Which orbitals need the T2′ condition

Example 1: MgCl at 3.05 Å (doublet), in cc-pVDZ

MgCl, with its nuclei 3.05 Å apart along z. We keep 9 electrons in 26 localized ROHF/cc-pVDZ orbitals of the doublet, and freeze 20 core electrons. Filled in Hartree–Fock: 1 = σ(Mg–Cl), 2 = s(Cl), 3 = px(Cl), 4 = py(Cl). Half filled: 5 = s(Mg). Empty: 6 = px(Mg), 7 = py(Mg), 8 = σ*(Mg–Cl). Outer (empty, and beyond the valence shells): 9–17 = s, px, py, pz, dxy, dyz, dz², dxz, dx²−y² on Mg; 18–26 = s, px, py, pz, dxy, dyz, dz², dxz, dx²−y² on Cl.

H is the Hamiltonian in these orbitals, defined by its integrals rounded to doubles, and E₀ is its lowest doublet energy, in this finite basis and not the continuum. Energies are in millihartree, measured from the Hartree–Fock energy, rounded to −659.12742 hartree. Hartree–Fock means the solution that our iterations reach, which need not be the lowest. Bounds are proved, rounding errors included, and other numbers are only computed. The bounds are rounded outwards, and the windows between them come from the printed numbers, as do percentages. A solve can stop short of its optimum, usually by under 0.1 millihartree, so two solves of the same program can differ slightly.

A lower bound L comes from a semidefinite program that writes H − L as a sum of squares, plus terms that vanish at this electron number and spin. The P, Q and G conditions supply the squares O†O in which O is a sum of terms a_p a_q (P), of terms a†_p a†_q (Q), or of terms a†_p a_q and a constant (G). The T2′ condition supplies (C + u)†(C + u) + (C + v)(C + v)†, whose three-body parts cancel. Here C is a sum of cubic terms a†_p a_q a_r, and u and v are sums of single annihilators. We take the state with S_z = S, and use the terms of T2′ that change S_z by ½. The dual program minimizes the energy over one- and two-electron density matrices that give the vanishing terms a zero mean and no allowed square a negative one. No real state need have these relaxed density matrices. A square's mean is a quadratic form in its coefficients, so each condition says that this form's matrix has no negative eigenvalue. To write it, we normal-order the terms with respect to Hartree–Fock, and count distinct products of spin-orbital operators as orthonormal.

An upper bound comes from a trial state, for which we try two or more choices of orbitals and starting point, suggested by a rough solve with T2′, and keep the most promising. Apart from the bound, we compute the state's second-order perturbation correction, from a random sample of its terms if there are too many to sum.

A selected-CI trial state of about 1 million determinants in natural orbitals gives E₀ ≤ −164.2, and second-order perturbation theory would lower its energy by 0.07. P, Q and G give E₀ ≥ −209.6, so the window between the bounds is 45.4 wide.

The whole T2′ matrix has rows for 26³ = 17576 index triples pqr. It gives E₀ ≥ −165.7, a window of 1.5. To see which orbitals it needs, we now allow only the triples with at least two indices in a set A, and let u and v range over all orbitals. Each round tries adding each group of orbitals to A, and keeps the change that gains most. We stop once we have 94% of the whole matrix's gain or 70% of its triples, or when only one group is left. A group's change in occupation is the sum of |occupation − Hartree–Fock occupation| over its orbitals.
group | orbitals | change in occupation in the trial state | in the relaxed density matrices of P, Q and G
σ(Mg–Cl) | 1, 8 | 0.113 | 0.167
filled(Cl) | 2–4 | 0.112 | 0.222
s(Mg) | 5 | 0.017 | 0.058
empty(Mg) | 6, 7 | 0.024 | 0.052
outer s(Mg) | 9 | 0.002 | 0.004
outer p(Mg) | 10–12 | 0.003 | 0.005
outer d(Mg) | 13–17 | 0.005 | 0.007
outer s(Cl) | 18 | 0.006 | 0.009
outer p(Cl) | 19–21 | 0.033 | 0.042
outer d(Cl) | 22–26 | 0.068 | 0.096

Before trying a change, we find the lowest and the fifth-lowest eigenvalue of the enlarged T2′ matrix at the present relaxed density matrices, in thousandths. A negative eigenvalue is a violation, and any above −0.05 is shown as 0. We also find the excess pair energy: how much lower the relaxed density matrices put the mean of H's double excitations ij → ab, from occupied to empty orbitals, than the trial state does. It counts the excitations whose four indices would contain an allowed triple for the first time. We leave it out where it is negligible for every change, and altogether if the relaxed one-electron density matrix, with either none or all of the triples, is far from the trial state's.

We start with σ(Mg–Cl), where the trial state changes the occupations most. That allows 2³ + 3·2²·24 = 296 triples and gives E₀ ≥ −209.6, a window of 45.4.

Round 1, with A = {1, 8}.
change | new triples | lowest eigenvalue | fifth | excess pair energy
filled(Cl) | 1404 | −14.3 | −7.8 | 30.2
s(Mg) | 352 | −7.4 | −5.4 | 2.6
empty(Mg) | 824 | −1.9 | −0.6 | 2.4
outer s(Mg) | 352 | −0.5 | 0 | 0.1
outer p(Mg) | 1404 | −0.6 | 0 | 0.1
outer d(Mg) | 2840 | −0.9 | 0 | 0.4
outer s(Cl) | 352 | −1.4 | 0 | 1.3
outer p(Cl) | 1404 | −3.1 | −1.1 | 2.4
outer d(Cl) | 2840 | −11.8 | −6.2 | 22.4
Gains (here and below, from the unrounded bounds), largest first: filled(Cl) 23.4, outer d(Cl) 9.9, outer p(Cl) 0.49, s(Mg) 0.44, empty(Mg) 0.10, outer s(Cl) 0.08, outer d(Mg) 0.05, outer p(Mg) 0.03, outer s(Mg) 0.02.
We add filled(Cl), which allows 5³ + 3·5²·21 = 1700 triples and gives E₀ ≥ −186.2, a window of 22.0.

Round 2, with A = {1–4, 8}.
change | new triples | lowest eigenvalue | fifth | excess pair energy
s(Mg) | 676 | −13.4 | −6.6 | 4.9
empty(Mg) | 1436 | −5.6 | −2.3 | 1.1
outer s(Mg) | 676 | −0.6 | −0.3 | 0.1
outer p(Mg) | 2268 | −0.7 | −0.4 | 0.1
outer d(Mg) | 4100 | −1.0 | −0.6 | 0.4
outer s(Cl) | 676 | −1.6 | −0.8 | 0.3
outer p(Cl) | 2268 | −4.4 | −2.0 | 0.7
outer d(Cl) | 4100 | −7.2 | −4.1 | 3.0
Gains, largest first: outer d(Cl) 11.2, outer p(Cl) 6.5, s(Mg) 6.3, empty(Mg) 2.7, outer s(Cl) 1.8, outer d(Mg) 1.3, outer p(Mg) 0.70, outer s(Mg) 0.45.
We add outer d(Cl), which allows 10³ + 3·10²·16 = 5800 triples and gives E₀ ≥ −175.0, a window of 10.8.

Round 3, with A = {1–4, 8, 22–26}.
change | new triples | lowest eigenvalue | fifth | excess pair energy
s(Mg) | 976 | −9.8 | −4.5 | 1.8
empty(Mg) | 1976 | −4.1 | −2.1 | 0.7
outer s(Mg) | 976 | −0.5 | −0.3 | 0.1
outer p(Mg) | 2988 | −0.6 | −0.4 | 0.1
outer d(Mg) | 5000 | −0.8 | −0.5 | 0.3
outer s(Cl) | 976 | −2.8 | −1.6 | 0.2
outer p(Cl) | 2988 | −3.7 | −2.4 | 0.7
Gains, largest first: outer p(Cl) 6.0, outer s(Cl) 3.7, s(Mg) 3.4, empty(Mg) 2.0, outer d(Mg) 1.0, outer p(Mg) 0.69, outer s(Mg) 0.47.
We add outer p(Cl), which allows 13³ + 3·13²·13 = 8788 triples and gives E₀ ≥ −169.0, a window of 4.8.

Round 4, with A = {1–4, 8, 19–26}.
change | new triples | lowest eigenvalue | fifth | excess pair energy
s(Mg) | 1012 | −4.9 | −2.6 | 0.9
empty(Mg) | 2012 | −2.4 | −1.6 | 0.5
outer s(Mg) | 1012 | −0.5 | −0.3 | 0.1
outer p(Mg) | 2988 | −0.4 | −0.2 | 0.1
outer d(Mg) | 4820 | −0.6 | −0.3 | 0.3
outer s(Cl) | 1012 | −0.7 | −0.5 | 0.1
Gains, largest first: s(Mg) 2.0, empty(Mg) 1.5, outer s(Cl) 0.89, outer d(Mg) 0.69, outer p(Mg) 0.46, outer s(Mg) 0.37.
We add s(Mg), which allows 14³ + 3·14²·12 = 9800 triples and gives E₀ ≥ −167.0, a window of 2.8.

So 56% of the triples gain 42.6 of the possible 43.9, or 97%.

Example 2: ClF⁺ at 1.41 Å (doublet), in cc-pVDZ

The definitions and methods carry over from above, with every symbol now referring to this example.

ClF⁺, with its nuclei 1.41 Å apart along z. We keep 13 electrons in 26 localized ROHF/cc-pVDZ orbitals of the doublet, and freeze 12 core electrons. Filled in Hartree–Fock: 1 = s(Cl), 2 = px(Cl), 3 = σ(Cl–F), 4 = πy(Cl–F), 5 = s(F), 6 = px(F). Half filled: 7 = πy*(Cl–F). Empty: 8 = σ*(Cl–F). Outer (empty, and beyond the valence shells): 9–17 = s, px, py, pz, dxy, dyz, dz², dxz, dx²−y² on Cl; 18–26 = s, px, py, pz, dxy, dyz, dz², dxz, dx²−y² on F.

Energies are in millihartree, measured from the Hartree–Fock energy, rounded to −558.37903 hartree.

A selected-CI trial state of about 500,000 determinants in localized orbitals gives E₀ ≤ −331.2, and second-order perturbation theory would lower its energy by 2.5. P, Q and G give E₀ ≥ −447.7, so the window between the bounds is 116.5 wide.

The whole T2′ matrix has rows for 26³ = 17576 index triples pqr. It gives E₀ ≥ −337.8, a window of 6.6. To see which orbitals it needs, we now allow only the triples with at least two indices in a set A, and let u and v range over all orbitals.
group | orbitals | change in occupation in the trial state | in the relaxed density matrices of P, Q and G
filled(Cl) | 1, 2 | 0.071 | 0.472
σ(Cl–F) | 3, 8 | 0.086 | 0.125
πy(Cl–F) | 4, 7 | 0.061 | 0.515
filled(F) | 5, 6 | 0.040 | 0.179
outer s | 9, 18 | 0.011 | 0.016
outer p | 10–12, 19–21 | 0.047 | 0.064
outer d | 13–17, 22–26 | 0.075 | 0.118

Round 1, with A empty.
change | new triples | lowest eigenvalue | fifth
filled(Cl) | 296 | −4.1 | −2.4
σ(Cl–F) | 296 | −0.4 | 0
πy(Cl–F) | 296 | −4.1 | −0.9
filled(F) | 296 | −0.5 | −0.1
outer s | 296 | 0 | 0
outer p | 2376 | −0.1 | 0
outer d | 5800 | −3.9 | −3.7
Gains (here and below, from the unrounded bounds), largest first: outer d 8.5, filled(Cl) 0.44, πy(Cl–F) 0.07, σ(Cl–F) 0.00, filled(F) 0.00, outer s 0.00, outer p 0.00.
We add outer d, which allows 10³ + 3·10²·16 = 5800 triples and gives E₀ ≥ −439.2, a window of 108.0.

Round 2, with A = {13–17, 22–26}.
change | new triples | lowest eigenvalue | fifth
filled(Cl) | 1976 | −13.0 | −8.7
σ(Cl–F) | 1976 | −10.8 | −5.6
πy(Cl–F) | 1976 | −13.2 | −6.2
filled(F) | 1976 | −5.0 | −3.3
outer s | 1976 | −1.3 | −0.7
outer p | 5976 | −4.5 | −3.5
Gains, largest first: σ(Cl–F) 16.9, filled(Cl) 14.9, πy(Cl–F) 12.1, filled(F) 10.2, outer p 7.7, outer s 1.8.
We add σ(Cl–F), which allows 12³ + 3·12²·14 = 7776 triples and gives E₀ ≥ −422.3, a window of 91.1.

Round 3, with A = {3, 8, 13–17, 22–26}.
change | new triples | lowest eigenvalue | fifth
filled(Cl) | 2024 | −12.7 | −8.3
πy(Cl–F) | 2024 | −12.6 | −6.4
filled(F) | 2024 | −6.8 | −4.3
outer s | 2024 | −2.9 | −1.5
outer p | 5832 | −7.2 | −5.9
Gains, largest first: filled(Cl) 22.8, πy(Cl–F) 21.0, outer p 21.0, filled(F) 20.0, outer s 5.8.
We add filled(Cl), which allows 14³ + 3·14²·12 = 9800 triples and gives E₀ ≥ −399.5, a window of 68.3.

Round 4, with A = {1–3, 8, 13–17, 22–26}.
change | new triples | lowest eigenvalue | fifth
πy(Cl–F) | 1976 | −15.3 | −6.0
filled(F) | 1976 | −10.1 | −3.3
outer s | 1976 | −3.4 | −2.5
outer p | 5400 | −7.7 | −5.3
Gains, largest first: πy(Cl–F) 23.8, outer p 23.5, filled(F) 20.3, outer s 8.4.
We add πy(Cl–F), which allows 16³ + 3·16²·10 = 11776 triples and gives E₀ ≥ −375.7, a window of 44.5.

Round 5, with A = {1–4, 7, 8, 13–17, 22–26}.
change | new triples | lowest eigenvalue | fifth
filled(F) | 1832 | −4.1 | −3.7
outer s | 1832 | −3.2 | −2.0
outer p | 4680 | −5.3 | −4.1
Gains, largest first: filled(F) 27.0, outer p 21.5, outer s 8.9.
We add filled(F), which allows 18³ + 3·18²·8 = 13608 triples and gives E₀ ≥ −348.7, a window of 17.5.

So 77% of the triples gain 99.0 of the possible 109.9, or 90%.

Example 3: Al₃ as a straight chain with spacing 3.80 Å (quartet), in 3-21G

The definitions and methods carry over from above, with every symbol now referring to this example.

Al₃, as a straight chain with spacing 3.80 Å. Its nuclei are fixed at these points, in Å:
Al1 0 0 −3.8
Al2 0 0 0
Al3 0 0 3.8
We keep 9 electrons in 24 localized ROHF/3-21G orbitals of the quartet, and freeze 30 core electrons. Filled in Hartree–Fock: 1 = s(Al1), 2 = s(Al2), 3 = s(Al3). Half filled: 4 = σ(Al1–Al2–Al3), 5 = πx(Al1–Al2–Al3), 6 = πy(Al1–Al2–Al3). Empty: 7 = πx*(Al1–Al2), 8 = πy*(Al1–Al2), 9 = σ*(Al1–Al2), 10 = πx*(Al2–Al3), 11 = πy*(Al2–Al3), 12 = σ*(Al2–Al3). Outer (empty, and beyond the valence shells): 13–16 = s, px, py, pz on Al1; 17–20 = s, px, py, pz on Al2; 21–24 = s, px, py, pz on Al3.

H is the Hamiltonian in these orbitals, defined by its integrals rounded to doubles, and E₀ is its lowest quartet energy, in this finite basis and not the continuum. Energies are in millihartree, measured from the Hartree–Fock energy, rounded to −721.62659 hartree.

A selected-CI trial state of about 500,000 determinants in localized orbitals gives E₀ ≤ −152.2, and second-order perturbation theory would lower its energy by 0.40. P, Q and G give E₀ ≥ −186.0, so the window between the bounds is 33.8 wide.

The whole T2′ matrix has rows for 24³ = 13824 index triples pqr. It gives E₀ ≥ −157.4, a window of 5.2. To see which orbitals it needs, we now allow only the triples with all three indices in a set A, and let u and v range over all orbitals. Each round tries adding each group of orbitals to A, and also loosening the rule so that a triple needs one index fewer in A, and keeps the change that gains most per new triple.
group | orbitals | change in occupation in the trial state | in the relaxed density matrices of P, Q and G
s(Al1) | 1 | 0.099 | 0.147
s(Al2) | 2 | 0.100 | 0.155
s(Al3) | 3 | 0.099 | 0.147
σ(Al1–Al2–Al3) | 4 | 0.133 | 0.090
π(Al1–Al2–Al3) | 5, 6 | 0.511 | 0.514
π(Al1–Al2) | 7, 8 | 0.324 | 0.368
σ(Al1–Al2) | 9 | 0.115 | 0.120
π(Al2–Al3) | 10, 11 | 0.324 | 0.368
σ(Al2–Al3) | 12 | 0.115 | 0.120
outer(Al1) | 13–16 | 0.020 | 0.024
outer(Al2) | 17–20 | 0.024 | 0.030
outer(Al3) | 21–24 | 0.020 | 0.024

We also find the excess pair energy: how much lower the relaxed density matrices put the mean of H's double excitations ij → ab, from occupied to empty orbitals, than the trial state does. It counts the excitations whose four indices would contain an allowed triple for the first time. We leave it out where it is negligible for every change, and altogether if the relaxed one-electron density matrix, with either none or all of the triples, is far from the trial state's.

We start with π(Al1–Al2–Al3) and π(Al1–Al2), where the trial state changes the occupations most. That allows 4³ = 64 triples and gives E₀ ≥ −186.0, a window of 33.8.

Round 1, with A = {5–8}.
change | new triples | lowest eigenvalue | fifth | excess pair energy
s(Al1) | 61 | −6.5 | −1.6 | 2.6
s(Al2) | 61 | −3.3 | −0.1 | 1.5
s(Al3) | 61 | −0.4 | 0 | 0.0
σ(Al1–Al2–Al3) | 61 | −0.5 | 0 | 1.7
σ(Al1–Al2) | 61 | −0.4 | 0 | 2.1
π(Al2–Al3) | 152 | −20.0 | −14.3 | 1.0
σ(Al2–Al3) | 61 | −0.3 | 0 | 0.6
outer(Al1) | 448 | −2.3 | −0.4 | −0.1
outer(Al2) | 448 | −1.2 | −0.2 | 0.3
outer(Al3) | 448 | −0.7 | 0 | 0.1
looser rule | 960 | −14.5 | −8.7 | 5.8
Gains (here and below, from the unrounded bounds), largest first: looser rule 0.32, π(Al2–Al3) 0.24, outer(Al1) 0.05, s(Al1) 0.01, s(Al2) 0.01, outer(Al2) 0.01, outer(Al3) 0.01, s(Al3) 0.00, σ(Al1–Al2–Al3) 0.00, σ(Al1–Al2) 0.00, σ(Al2–Al3) 0.00.
We add π(Al2–Al3), which allows 6³ = 216 triples and gives E₀ ≥ −185.7, a window of 33.5.

Round 2, with A = {5–8, 10, 11}.
change | new triples | lowest eigenvalue | fifth | excess pair energy
s(Al1) | 127 | −6.3 | −2.0 | 2.8
s(Al2) | 127 | −12.2 | −5.7 | 2.9
s(Al3) | 127 | −6.4 | −1.9 | 2.8
σ(Al1–Al2–Al3) | 127 | −1.1 | −0.3 | 3.2
σ(Al1–Al2) | 127 | −1.5 | −0.3 | 2.6
σ(Al2–Al3) | 127 | −1.5 | −0.3 | 2.6
outer(Al1) | 784 | −3.0 | −1.7 | −0.1
outer(Al2) | 784 | −3.4 | −2.0 | 0.1
outer(Al3) | 784 | −3.0 | −1.7 | −0.1
looser rule | 1944 | −42.5 | −30.4 | 10.1
Gains, largest first: looser rule 2.5, outer(Al2) 0.13, outer(Al1) 0.10, outer(Al3) 0.10, s(Al2) 0.09, s(Al1) 0.02, s(Al3) 0.02, σ(Al1–Al2) 0.01, σ(Al2–Al3) 0.01, σ(Al1–Al2–Al3) 0.00.
We loosen the rule to at least two indices in A, which allows 6³ + 3·6²·18 = 2160 triples and gives E₀ ≥ −183.2, a window of 31.0.

Round 3, with A = {5–8, 10, 11}.
change | new triples | lowest eigenvalue | fifth | excess pair energy
s(Al1) | 682 | −15.1 | −12.4 | 2.0
s(Al2) | 682 | −21.8 | −16.3 | 2.3
s(Al3) | 682 | −15.1 | −12.4 | 2.0
σ(Al1–Al2–Al3) | 682 | −12.9 | −6.6 | 1.0
σ(Al1–Al2) | 682 | −8.8 | −5.4 | 1.9
σ(Al2–Al3) | 682 | −8.7 | −5.4 | 1.9
outer(Al1) | 3040 | −6.1 | −2.6 | 1.1
outer(Al2) | 3040 | −8.9 | −3.4 | 2.1
outer(Al3) | 3040 | −6.0 | −2.7 | 1.1
looser rule | 5832 | −39.9 | −32.1 | 2.9
Gains, largest first: looser rule 12.1, s(Al2) 2.3, s(Al1) 1.8, s(Al3) 1.8, outer(Al2) 1.7, outer(Al1) 1.2, outer(Al3) 1.2, σ(Al1–Al2–Al3) 1.0, σ(Al1–Al2) 0.80, σ(Al2–Al3) 0.80.
We add s(Al2), which allows 7³ + 3·7²·17 = 2842 triples and gives E₀ ≥ −180.9, a window of 28.7.

Round 4, with A = {2, 5–8, 10, 11}.
change | new triples | lowest eigenvalue | fifth | excess pair energy
s(Al1) | 742 | −19.6 | −11.0 | 2.1
s(Al3) | 742 | −19.6 | −11.0 | 2.1
σ(Al1–Al2–Al3) | 742 | −21.1 | −11.9 | 2.8
σ(Al1–Al2) | 742 | −13.8 | −9.1 | 2.7
σ(Al2–Al3) | 742 | −13.8 | −9.1 | 2.7
outer(Al1) | 3208 | −6.1 | −2.8 | 1.1
outer(Al2) | 3208 | −5.1 | −3.5 | 1.1
outer(Al3) | 3208 | −6.1 | −2.8 | 1.1
looser rule | 6069 | −26.8 | −25.4 | 3.8
Gains, largest first: looser rule 13.7, σ(Al1–Al2–Al3) 3.6, s(Al1) 2.8, s(Al3) 2.8, σ(Al1–Al2) 2.3, σ(Al2–Al3) 2.3, outer(Al2) 2.1, outer(Al1) 1.5, outer(Al3) 1.5.
We add σ(Al1–Al2–Al3), which allows 8³ + 3·8²·16 = 3584 triples and gives E₀ ≥ −177.3, a window of 25.1.

Round 5, with A = {2, 4–8, 10, 11}.
change | new triples | lowest eigenvalue | fifth | excess pair energy
s(Al1) | 790 | −21.3 | −13.6 | 2.9
s(Al3) | 790 | −21.3 | −13.5 | 2.9
σ(Al1–Al2) | 790 | −20.0 | −9.4 | 2.4
σ(Al2–Al3) | 790 | −20.0 | −9.4 | 2.4
outer(Al1) | 3328 | −7.0 | −2.3 | 1.1
outer(Al2) | 3328 | −5.1 | −3.6 | 0.6
outer(Al3) | 3328 | −6.9 | −2.4 | 1.1
looser rule | 6144 | −26.7 | −19.1 | 3.3
Gains, largest first: looser rule 13.8, s(Al1) 3.9, s(Al3) 3.9, σ(Al1–Al2) 3.5, σ(Al2–Al3) 3.5, outer(Al2) 2.6, outer(Al1) 1.9, outer(Al3) 1.9.
We add s(Al1), which allows 9³ + 3·9²·15 = 4374 triples and gives E₀ ≥ −173.4, a window of 21.2.

Round 6, with A = {1, 2, 4–8, 10, 11}.
change | new triples | lowest eigenvalue | fifth | excess pair energy
s(Al3) | 826 | −20.2 | −12.4 | 2.9
σ(Al1–Al2) | 826 | −9.7 | −6.1 | 0.7
σ(Al2–Al3) | 826 | −18.9 | −7.7 | 1.7
outer(Al1) | 3400 | −5.0 | −2.4 | 0.1
outer(Al2) | 3400 | −5.1 | −3.1 | 0.3
outer(Al3) | 3400 | −7.0 | −2.1 | 1.0
looser rule | 6075 | −22.5 | −15.4 | 1.6
Gains, largest first: looser rule 12.4, s(Al3) 4.1, σ(Al1–Al2) 3.8, σ(Al2–Al3) 3.6, outer(Al2) 2.8, outer(Al1) 2.3, outer(Al3) 2.0.
We add s(Al3), which allows 10³ + 3·10²·14 = 5200 triples and gives E₀ ≥ −169.3, a window of 17.1.

Round 7, with A = {1–8, 10, 11}.
change | new triples | lowest eigenvalue | fifth
σ(Al1–Al2) | 850 | −8.7 | −4.6
σ(Al2–Al3) | 850 | −8.7 | −4.6
outer(Al1) | 3424 | −4.8 | −2.2
outer(Al2) | 3424 | −4.9 | −2.6
outer(Al3) | 3424 | −4.8 | −2.2
looser rule | 5880 | −13.9 | −10.0
Gains, largest first: looser rule 10.7, σ(Al2–Al3) 4.0, σ(Al1–Al2) 4.0, outer(Al2) 2.9, outer(Al1) 2.4, outer(Al3) 2.4.
We add σ(Al2–Al3), which allows 11³ + 3·11²·13 = 6050 triples and gives E₀ ≥ −165.4, a window of 13.2.

Round 8, with A = {1–8, 10–12}.
change | new triples | lowest eigenvalue | fifth
σ(Al1–Al2) | 862 | −6.8 | −3.0
outer(Al1) | 3400 | −3.6 | −2.0
outer(Al2) | 3400 | −4.2 | −2.0
outer(Al3) | 3400 | −4.3 | −1.6
looser rule | 5577 | −9.5 | −5.1
Gains, largest first: looser rule 7.3, σ(Al1–Al2) 2.9, outer(Al2) 2.8, outer(Al3) 2.6, outer(Al1) 2.3.
We add σ(Al1–Al2), which allows 12³ + 3·12²·12 = 6912 triples and gives E₀ ≥ −162.4, a window of 10.2.

Round 9, with A = {1–12}.
change | new triples | lowest eigenvalue | fifth
outer(Al1) | 3328 | −3.8 | −1.4
outer(Al2) | 3328 | −3.2 | −1.6
outer(Al3) | 3328 | −3.8 | −1.4
looser rule | 5184 | −4.4 | −3.6
Gains, largest first: looser rule 4.7, outer(Al1) 2.3, outer(Al3) 2.3, outer(Al2) 2.2.
We loosen the rule to at least one index in A, which allows 24³ − 12³ = 12096 triples and gives E₀ ≥ −157.7, a window of 5.5.

So 88% of the triples gain 28.3 of the possible 28.6, or 99%.

Example 4: the germyl radical with its Ge–H4 bond stretched to 3.00 Å, in 6-31G

The definitions and methods carry over from above, with every symbol now referring to this example.

The germyl radical (GeH₃, SMILES [GeH3]), with its Ge–H4 bond stretched from 1.54 to 3.00 Å. Its nuclei are fixed at these points, in Å:
Ge −0.048 0.069 0
H2 −0.64 −0.692 1.202
H3 −0.64 −0.692 −1.202
H4 2.812 −0.836 0
We keep 7 electrons in 19 localized ROHF/6-31G orbitals of the doublet, and freeze 28 core electrons. Filled in Hartree–Fock: 1 = sp(Ge), 2 = σ(Ge–H2), 3 = σ(Ge–H3). Half filled: 4 = s(H4). Empty: 5 = p(Ge), 6 = σ*(Ge–H2), 7 = σ*(Ge–H3). Outer (empty, and beyond the valence shells): 8–16 = s, px, py, pz, dxy, dyz, dz², dxz, dx²−y² on Ge; 17 = s on H2; 18 = s on H3; 19 = s on H4.

H is the Hamiltonian in these orbitals, defined by its integrals rounded to doubles, and E₀ is its lowest doublet energy, in this finite basis and not the continuum. Energies are in millihartree, measured from the Hartree–Fock energy, rounded to −2076.61812 hartree.

A selected-CI trial state of about 200,000 determinants in natural orbitals gives E₀ ≤ −66.9, and second-order perturbation theory would lower its energy by less than 0.01. P, Q and G give E₀ ≥ −83.1, so the window between the bounds is 16.2 wide.

The whole T2′ matrix has rows for 19³ = 6859 index triples pqr. It gives E₀ ≥ −67.5, a window of 0.6. To see which orbitals it needs, we now allow only the triples with at least one index in a set A, and let u and v range over all orbitals. Each round tries adding each group of orbitals to A, and keeps the change that gains most per new triple. Where two tries are the same up to symmetry, we may solve just one.
group | orbitals | change in occupation in the trial state | in the relaxed density matrices of P, Q and G
sp(Ge) | 1 | 0.190 | 0.317
σ(Ge–H2) | 2, 6 | 0.081 | 0.119
σ(Ge–H3) | 3, 7 | 0.081 | 0.119
s(H4) | 4 | 0.024 | 0.044
p(Ge) | 5 | 0.177 | 0.310
outer s(Ge) | 8 | 0.004 | 0.007
outer p(Ge) | 9–11 | 0.012 | 0.020
outer d(Ge) | 12–16 | 0.001 | 0.001
outer(H) | 17–19 | 0.006 | 0.008

We also find the excess pair energy: how much lower the relaxed density matrices put the mean of H's double excitations ij → ab, from occupied to empty orbitals, than the trial state does. It counts the excitations whose four indices would contain an allowed triple for the first time. We leave it out where it is negligible for every change, and altogether if the relaxed one-electron density matrix, with either none or all of the triples, is far from the trial state's.

Round 1, with A empty.
change | new triples | lowest eigenvalue | fifth | excess pair energy
sp(Ge) | 1027 | −19.8 | −13.3 | 2.6
σ(Ge–H2) | 1946 | −20.7 | −16.8 | 5.9
σ(Ge–H3) | 1946 | −20.7 | −16.8 | 5.9
s(H4) | 1027 | −9.3 | −7.6 | 0.4
p(Ge) | 1027 | −14.5 | −8.4 | 0.8
outer s(Ge) | 1027 | −0.8 | −0.5 | 0.5
outer p(Ge) | 2763 | −1.9 | −1.5 | 1.8
outer d(Ge) | 4115 | −0.3 | −0.3 | −0.5
outer(H) | 2763 | −1.3 | −1.1 | −0.1
Gains (here and below, from the unrounded bounds), largest first: σ(Ge–H2) 6.8, σ(Ge–H3) 6.8, sp(Ge) 4.7, p(Ge) 2.8, s(H4) 1.5, outer(H) 1.3, outer p(Ge) 1.1, outer d(Ge) 0.61, outer s(Ge) 0.11.
We add sp(Ge), which allows 19³ − 18³ = 1027 triples and gives E₀ ≥ −78.4, a window of 11.5.

Round 2, with A = {1}.
change | new triples | lowest eigenvalue | fifth | excess pair energy
σ(Ge–H2) | 1736 | −14.6 | −9.8 | 3.3
σ(Ge–H3) | 1736 | −14.6 | −9.8 | 3.3
s(H4) | 919 | −7.7 | −5.4 | 0.3
p(Ge) | 919 | −8.8 | −5.8 | 0.5
outer s(Ge) | 919 | −1.7 | −1.2 | 0.3
outer p(Ge) | 2457 | −3.4 | −2.2 | 1.0
outer d(Ge) | 3635 | −0.5 | −0.3 | 0.1
outer(H) | 2457 | −1.7 | −1.3 | 0.2
Gains, largest first: σ(Ge–H2) 6.8, σ(Ge–H3) 6.8, p(Ge) 3.1, outer p(Ge) 3.0, s(H4) 2.2, outer(H) 2.2, outer d(Ge) 1.3, outer s(Ge) 1.2.
We add σ(Ge–H2), which allows 19³ − 16³ = 2763 triples and gives E₀ ≥ −71.6, a window of 4.7.

Round 3, with A = {1, 2, 6}.
change | new triples | lowest eigenvalue | fifth | excess pair energy
σ(Ge–H3) | 1352 | −8.4 | −5.3 | 1.2
s(H4) | 721 | −4.6 | −2.7 | 0.2
p(Ge) | 721 | −5.0 | −3.1 | 0.2
outer s(Ge) | 721 | −0.9 | −0.6 | 0.1
outer p(Ge) | 1899 | −1.4 | −1.2 | 0.3
outer d(Ge) | 2765 | −0.2 | −0.2 | 0.1
outer(H) | 1899 | −0.7 | −0.7 | 0.2
Gains, largest first: σ(Ge–H3) 3.6, p(Ge) 1.5, outer p(Ge) 1.4, s(H4) 1.2, outer(H) 0.99, outer s(Ge) 0.65, outer d(Ge) 0.60.
We add σ(Ge–H3), which allows 19³ − 14³ = 4115 triples and gives E₀ ≥ −68.0, a window of 1.1.

So 60% of the triples gain 15.1 of the possible 15.6, or 97%.